Casimir bounds for Cr₈ as a butterfly with four outer sites

All 8 sites are Cr³⁺ (s = 3/2). H = Σ J Sᵢ·Sⱼ over 13 bonds (model values, cm⁻¹):
J = 10 on 3–5, 3–7, 4–6, 4–8
J = 6 on 1–2, 1–5, 1–6, 2–7, 2–8
J = 4 on 1–3, 1–4, 2–3, 2–4
Bound E₀, the lowest of its 65,536 energies, by splitting H into solvable pieces.

Bounds are rounded outwards (lower ones down, upper ones up). Gaps, the slack and its shares come from the printed numbers.

If H is a sum of pieces, E₀ is at least the sum of their lowest eigenvalues. S(A) sums the spins on the sites A, so S(A)² = Σ s(s+1) + 2Σ Sᵢ·Sⱼ. Two such spins of sizes a and b, coupled to c (written a ⊗ b → c), have S(A)·S(B) = [c(c+1) − a(a+1) − b(b+1)]/2. Images are under the 4 symmetries generated by (3 4)(5 6)(7 8) and (1 2)(5 7)(6 8).

Minimizing each bond, E₀ ≥ −5×6×(3/2)×(3/2 + 1) − 4×4×(3/2)×(3/2 + 1) − 4×10×(3/2)×(3/2 + 1) = −322.5. That would need S₁·S(2…6) = −5×3.75 = −18.75, below its minimum −12.75.

A star is a site with some of its neighbours. A linear program shares the couplings among stars:
  S₁·S(2…6) ≥ −(3/2)×(15/2 + 1) = −12.75; likewise S₂·S(1,3,4,7,8)
  3 S₁·S(3,4,5,6) ≥ −3×(3/2)×(6 + 1) = −31.5; likewise S₂·S(3,4,7,8)
  2 S₁·S(2,5,6) ≥ −2×(3/2)×(9/2 + 1) = −16.5; likewise S₂·S(1,7,8)
  10 S₃·S(5,7) ≥ −10×(3/2)×(3 + 1) = −60; likewise S₄·S(6,8)
Pairs in several pieces get their full J: 2×2 + 2×1 = 6 on 1–2; 3 + 1 = 4 on 1–3; 3 + 2 + 1 = 6 on 1–5 (and pairs equivalent by symmetry). So E₀ ≥ −2×12.75 − 2×31.5 − 2×16.5 − 2×60 = −241.5. No weights do better: ⟨Sᵢ·Sⱼ⟩ = −2.25 on 1–2, 1–3, 1–4, 2–3, 2–4; −3 on 1–5, 1–6, 2–7, 2–8, 3–5, 3–7, 4–6, 4–8 obeys all such inequalities at this energy. But it makes S(1,3,5)² = 11.25 + 2×(−2.25 − 2×3) = −5.25, below its minimum 0.75.

Adding triangles:
  2 S₁·S(2,5,6) ≥ −2×(3/2)×(9/2 + 1) = −16.5; likewise S₂·S(1,7,8)
  2 S(1,3,5)² ≥ 2×(1/2)×(3/2) = 1.5; likewise S(1,4,6)², S(2,3,7)² and S(2,4,8)²
  6 S₃·S(5,7) ≥ −6×(3/2)×(3 + 1) = −36; likewise S₄·S(6,8)
  2 S₁·S₂ ≥ −2×(3/2)×(3/2 + 1) = −7.5
Pairs in several pieces get their full J: 3×2 = 6 on 1–2; 4 + 2 = 6 on 1–5; 6 + 4 = 10 on 3–5 (and pairs equivalent by symmetry). Subtract the squares' s(s+1) terms, 24×3.75 = 90. So E₀ ≥ −2×16.5 + 4×1.5 − 2×36 − 7.5 − 90 = −196.5. Bicliques such as S(1,2)·S(3,4) gain nothing.

S(A)², S(B)² and S(A)·S(B) commute, so mixed pieces are solvable too, bonded or not:
  −0.5 S₅·S(2,4,6,7,8) + 0.15 S(2,4,6,7,8)² is least at 3/2 ⊗ 5/2 → 4: −0.5×3.75 + 0.15×8.75 = −0.5625 [4 images]
  0.2 S(5,6)·S(1,2,3,7) + 0.025 S(5,6)² + 0.2 S(1,2,3,7)² is least at 3 ⊗ 2 → 1: 0.2×(−8) + 0.025×12 + 0.2×6 = −0.1 [4 images]
  2.3 S₃·S(1,2,5,7) + 0.65 S(1,2,5,7)² is least at 3/2 ⊗ 2 → 1/2: 2.3×(−4.5) + 0.65×6 = −6.45 [2 images]
  0.9 S₁·S(2,5,6) + 0.15 S(2,5,6)² is least at 3/2 ⊗ 9/2 → 3: 0.9×(−8.25) + 0.15×24.75 = −3.7125 [2 images]
  0.6 S(1,7)·S(3,5) + 0.1 S(1,7)² + 0.6 S(3,5)² is least at 3 ⊗ 2 → 1: 0.6×(−8) + 0.1×12 + 0.6×6 = 0 [4 images]
  4.7 S₃·S(5,7) + 1.15 S(5,7)² is least at 3/2 ⊗ 3 → 3/2: 4.7×(−6) + 1.15×12 = −14.4 [2 images]
  −2.4 S₅·S(2,7) + 0.9 S(2,7)² is least at 3/2 ⊗ 2 → 7/2: −2.4×3 + 0.9×6 = −1.8 [4 images]
Pairs in several pieces get their full J: 2×1.3 + 2×0.9 + 4×0.4 = 6 on 1–2; 2.3 + 0.6 + 2×0.4 + 0.3 = 4 on 1–3; 1.8 + 1.3 + 0.9 + 0.6 + 0.4 + 2×0.3 + 2×0.2 = 6 on 1–5; 1.3 + 0.4 + 2×0.3 + 3×0.2 − 0.5 − 2.4 = 0 on 1–7; 4.7 + 2.3 + 1.2 + 0.6 + 0.4 + 2×0.3 + 0.2 = 10 on 3–5; 0.3 + 0.2 − 0.5 = 0 on 3–6; 3×0.3 + 2×0.05 − 2×0.5 = 0 on 5–6; 2.3 + 1.3 + 2×0.6 + 2×0.3 + 2×0.2 − 2×0.5 − 2×2.4 = 0 on 5–7; 2×0.3 + 2×0.2 − 2×0.5 = 0 on 5–8 (and pairs equivalent by symmetry). Subtract the squares' s(s+1) terms, 29.9×3.75 = 112.125. So E₀ ≥ −4×0.5625 − 4×0.1 − 2×6.45 − 2×3.7125 − 2×14.4 − 4×1.8 − 112.125 = −171.1.

Any state's mean energy bounds E₀ from above. A collinear state with 2, 3, 4 down frustrates 1–5, 1–6, 2–3, 2–4 and gives −4×22.5 − 3×13.5 − 2×9 + 2×9 + 2×13.5 = −103.5. In a coupled state Sᵢ acts as gᵢS(A) (projection theorem), with g = 1 at first. Joining A to B adds the energy K times the product S(A)·S(B), where K = Σ J gᵢgⱼ over the bonds between them:
  Align S(5,7) to 3: g = 1/2.
  Align S(6,8) to 3: g = 1/2.
  S₃ with S(5,7), 3/2 ⊗ 3 → 3/2: product (3.75 − 3.75 − 12)/2 = −6, K = 2×10×(1/2) = 10, energy −60; g scales by (3.75 − 6)/3.75 = −3/5 and 8/5.
  S₄ with S(6,8), 3/2 ⊗ 3 → 3/2: product (3.75 − 3.75 − 12)/2 = −6, K = 2×10×(1/2) = 10, energy −60; g scales by (3.75 − 6)/3.75 = −3/5 and 8/5.
  S₁ with S₂, 3/2 ⊗ 3/2 → 1: product (2 − 3.75 − 3.75)/2 = −2.75, K = 6, energy −16.5; g scales by 1/2 and 1/2.
  S(3,5,7) with S(4,6,8), 3/2 ⊗ 3/2 → 3: product (12 − 3.75 − 3.75)/2 = 2.25, K = 0, energy 0; g scales by 1/2 and 1/2.
  S(1,2) with S(3…8), 1 ⊗ 3 → 2: product (6 − 2 − 12)/2 = −4, K = 4×4×(−3/10)×(1/2) + 4×6×(2/5)×(1/2) = 2.4, energy −9.6.
So E₀ ≤ −2×60 − 16.5 − 9.6 = −146.1, with S = 2.

method | certified E₀ | relative gap to −161.47
13 bonds | ≥ −322.50 | 99.7%
+ 78 stars | ≥ −241.50 | 50%
+ 6 triangles | ≥ −196.50 | 22%
+ 5 bicliques | ≥ −196.50 | 22%
22 pieces as above | ≥ −171.10 | 6.0%
best mixed pieces found (0.1 s) | ≥ −170.86 | 5.8%
SDP, ⟨O†O⟩ ≥ 0 for O linear in the spins (10 moments, <0.1 s) | ≥ −198.64 | 23%
SDP, O quadratic (128 moments, <0.1 s) | ≥ −164.90 | 2.1%
collinear | ≤ −103.50 | 36%
coupled | ≤ −146.10 | 9.5%
matrix-product state (44 multiplets kept, S = 1, 0.5 s) | ≤ −161.47 | 0

Uncertified ⟨Sᵢ·Sⱼ⟩, averaged over images, in the matrix-product state (coupled state in brackets): −2.33 (−2.75) on 1–2, 0.47 (0.60) on 1–3, −2.01 (−0.80) on 1–5, −2.67 (−3.00) on 3–5. The last split's slack, −161.47 + 171.1 = 9.63, divides among its pieces by how far their means in that state (from unrounded correlations) exceed their minima:
piece | mean | minimum | share with images
−2.4 S₅·S(2,7) + 0.9 S(2,7)² | −0.95 | −1.8 | 35%
2.3 S₃·S(1,2,5,7) + 0.65 S(1,2,5,7)² | −5.59 | −6.45 | 18%
0.6 S(1,7)·S(3,5) + 0.1 S(1,7)² + 0.6 S(3,5)² | 0.29 | 0 | 12%
−0.5 S₅·S(2,4,6,7,8) + 0.15 S(2,4,6,7,8)² | −0.28 | −0.5625 | 12%
4.7 S₃·S(5,7) + 1.15 S(5,7)² | −14.01 | −14.4 | 8%
0.2 S(5,6)·S(1,2,3,7) + 0.025 S(5,6)² + 0.2 S(1,2,3,7)² | 0.09 | −0.1 | 8%
0.9 S₁·S(2,5,6) + 0.15 S(2,5,6)² | −3.37 | −3.7125 | 7%